Spin-1 Ising chain, with J₁, J₂, D and h

An infinite chain has spins S = 0 or ±1. The energy is the sum over i of w = J₁Sᵢ₋₁Sᵢ + J₂Sᵢ₋₂Sᵢ + DSᵢ² − hSᵢ. Bound the least energy per site, E₀, over all sequences, for (J₁, J₂, D, h) = (−7, 7, 6, 3), (2, 3, 2, 3) and (−2, 4, −4, 5).

A sequence is a walk v → v′ on 9 states, the last two symbols, and w(x) is the cost of appending x. For any function u, u(v′) − u(v) telescopes, so E₀ ≥ min [w + u(v′) − u(v)] over all steps. Any cycle's mean cost is an upper bound, and the best u reaches the minimum mean cycle.

For (−7, 7, 6, 3), no step is cheaper than appending + to −+, so E₀ ≥ −7 − 7 + 6 − 3 = −11. Let fₖ(v) = min [w + fₖ₋₁(v′)], with f₀ = 0, be the least cost of k steps from v.

v | w(+) | w(0) | w(−) | f₁ | f₂ | f₃ | f₄
++ | 3 | 0 | 9 | 0 | 0 | 0 | −4
+0 | 10 | 0 | 2 | 0 | 0 | −2 | −6
+− | 17 | 0 | −5 | −5 | −5 | −13 | −13
0+ | −4 | 0 | 16 | −4 | −4 | −4 | −4
00 | 3 | 0 | 9 | 0 | −1 | −1 | −1
0− | 10 | 0 | 2 | 0 | −4 | −8 | −8
−+ | −11 | 0 | 23 | −11 | −11 | −11 | −11
−0 | −4 | 0 | 16 | −4 | −8 | −8 | −8
−− | 3 | 0 | 9 | 0 | −8 | −8 | −8

Cutting the walk into free pieces of k steps gives E₀ ≥ min fₖ/k = −11, −11/2, −13/3, −13/4. Karp's algorithm finds the cycle (++0−0), which gives E₀ ≤ −6/5, leaving gaps of 46%, 20%, 15%, 9.7%. Gaps are relative to the full range of the energy per site, from the minimum to the maximum mean cycle, 106/5. Take u = min [fₖ + (6/5)k] over k = 0 to 4. Then no excess Δ = w + u(v′) − u(v) + 6/5 is negative:

v | u | Δ(+) | Δ(0) | Δ(−)
++ | 0 | 21/5 | 0 | 4/5
+0 | −6/5 | 48/5 | 12/5 | 0
+− | −47/5 | 89/5 | 5 | 0
0+ | −14/5 | 0 | 14/5 | 53/5
00 | 0 | 7/5 | 6/5 | 29/5
0− | −22/5 | 29/5 | 0 | 2
−+ | −49/5 | 0 | 49/5 | 123/5
−0 | −28/5 | 0 | 34/5 | 92/5
−− | −28/5 | 0 | 6/5 | 51/5

Δ vanishes along −0 → 0+ → ++ → +0 → 0− → −0, which repeats (++0−0), so E₀ = (J₁ − 2J₂ + 3D − h)/5 = −6/5. No other cycle ties. A cheapest fault, …(++0−0) ++−−++0−0 (++0−0)…, pays 4/5 on ++ → +−. Now vary h ≥ 0 alone. As E₀ is concave, certificates at the crossings and limits (not shown) prove the whole table.

a ground state | E₀ | range
(++−−) | −1 | 0 ≤ h ≤ 2
(++0−0) | (−3 − h)/5 | 2 ≤ h ≤ 37/6
(++00) | (5 − 2h)/4 | 37/6 ≤ h ≤ 19/2
(+) | 6 − h | h ≥ 19/2

For (2, 3, 2, 3), no step is cheaper than appending + to −−, so E₀ ≥ −2 − 3 + 2 − 3 = −6.

v | w(+) | w(0) | w(−) | f₁ | f₂ | f₃ | f₄ | f₅ | f₆
++ | 4 | 0 | 0 | 0 | 0 | −4 | −4 | −4 | −6
+0 | 2 | 0 | 2 | 0 | −1 | −3 | −3 | −3 | −7
+− | 0 | 0 | 4 | 0 | −4 | −4 | −4 | −6 | −8
0+ | 1 | 0 | 3 | 0 | 0 | −1 | −3 | −3 | −3
00 | −1 | 0 | 5 | −1 | −1 | −1 | −2 | −4 | −4
0− | −3 | 0 | 7 | −3 | −5 | −5 | −5 | −9 | −9
−+ | −2 | 0 | 6 | −2 | −2 | −2 | −6 | −6 | −6
−0 | −4 | 0 | 8 | −4 | −4 | −4 | −5 | −7 | −7
−− | −6 | 0 | 10 | −6 | −8 | −8 | −8 | −12 | −12

So E₀ ≥ min fₖ/k = −6, −4, −8/3, −2, −12/5, −2. Karp's algorithm finds the cycle (++−−), which gives E₀ ≤ −1, leaving gaps of 45%, 27%, 15%, 9.1%, 13%, 9.1%. Gaps are relative to the full range, 11. Take u = min [fₖ + k] over k = 0 to 6. Then no excess Δ = w + u(v′) − u(v) + 1 is negative:

v | u | Δ(+) | Δ(0) | Δ(−)
++ | −1 | 5 | 1 | 0
+0 | −1 | 4 | 2 | 0
+− | −2 | 1 | 0 | 0
0+ | 0 | 1 | 0 | 2
00 | 0 | 0 | 1 | 2
0− | −4 | 0 | 2 | 5
−+ | −2 | 0 | 2 | 7
−0 | −3 | 0 | 4 | 8
−− | −7 | 0 | 5 | 11

Δ vanishes along −− → −+ → ++ → +− → −−, which repeats (++−−), so E₀ = D − J₂ = −1. Other cycles, such as (++−0+0−), have no excess either. In all, 9 steps on 8 states lie on such cycles. The largest eigenvalue of their adjacency matrix is the root 1.1382 of x⁷ − x³ − 1, whose logarithm, 0.129, is the residual entropy per site. Now vary h ≥ 0 alone.

a ground state | E₀ | range
(++−−) | −1 | 0 ≤ h ≤ 3
(++−0+0−) | (−4 − h)/7 | 3 ≤ h ≤ 19/4
(++−) | (1 − h)/3 | 19/4 ≤ h ≤ 7
(++00) | (3 − h)/2 | 7 ≤ h ≤ 9
(++0) | (9 − 2h)/3 | 9 ≤ h ≤ 12
(+) | 7 − h | h ≥ 12

For (−2, 4, −4, 5), no step is cheaper than appending + to −+, so E₀ ≥ −2 − 4 − 4 − 5 = −15.

v | w(+) | w(0) | w(−) | f₁ | f₂ | f₃ | f₄
++ | −7 | 0 | −1 | −7 | −14 | −21 | −32
+0 | −5 | 0 | −3 | −5 | −16 | −25 | −32
+− | −3 | 0 | −5 | −5 | −18 | −31 | −38
0+ | −11 | 0 | 3 | −11 | −18 | −25 | −32
00 | −9 | 0 | 1 | −9 | −20 | −27 | −34
0− | −7 | 0 | −1 | −7 | −22 | −29 | −36
−+ | −15 | 0 | 7 | −15 | −22 | −29 | −36
−0 | −13 | 0 | 5 | −13 | −24 | −31 | −38
−− | −11 | 0 | 3 | −11 | −26 | −33 | −40

So E₀ ≥ min fₖ/k = −15, −13, −11, −10. Karp's algorithm finds the cycle (++−−), which gives E₀ ≤ −8, leaving gaps of 64%, 45%, 27%, 18%. Gaps are relative to the full range, 11. Take u = min [fₖ + 8k] over k = 0 to 4. Then no excess Δ = w + u(v′) − u(v) + 8 is negative:

v | u | Δ(+) | Δ(0) | Δ(−)
++ | 0 | 1 | 7 | 0
+0 | −1 | 1 | 5 | 0
+− | −7 | 5 | 7 | 0
0+ | −3 | 0 | 10 | 7
00 | −4 | 0 | 8 | 7
0− | −6 | 0 | 6 | 3
−+ | −7 | 0 | 14 | 15
−0 | −8 | 0 | 12 | 15
−− | −10 | 0 | 10 | 11

Δ vanishes along −− → −+ → ++ → +− → −−, which repeats (++−−), so E₀ = D − J₂ = −8. No other cycle ties. A cheapest fault, …(++−−) +++−− (++−−)…, pays 1 on ++ → ++. Now vary h ≥ 0 alone.

a ground state | E₀ | range
(++−−) | −8 | 0 ≤ h ≤ 6
(+) | −2 − h | h ≥ 6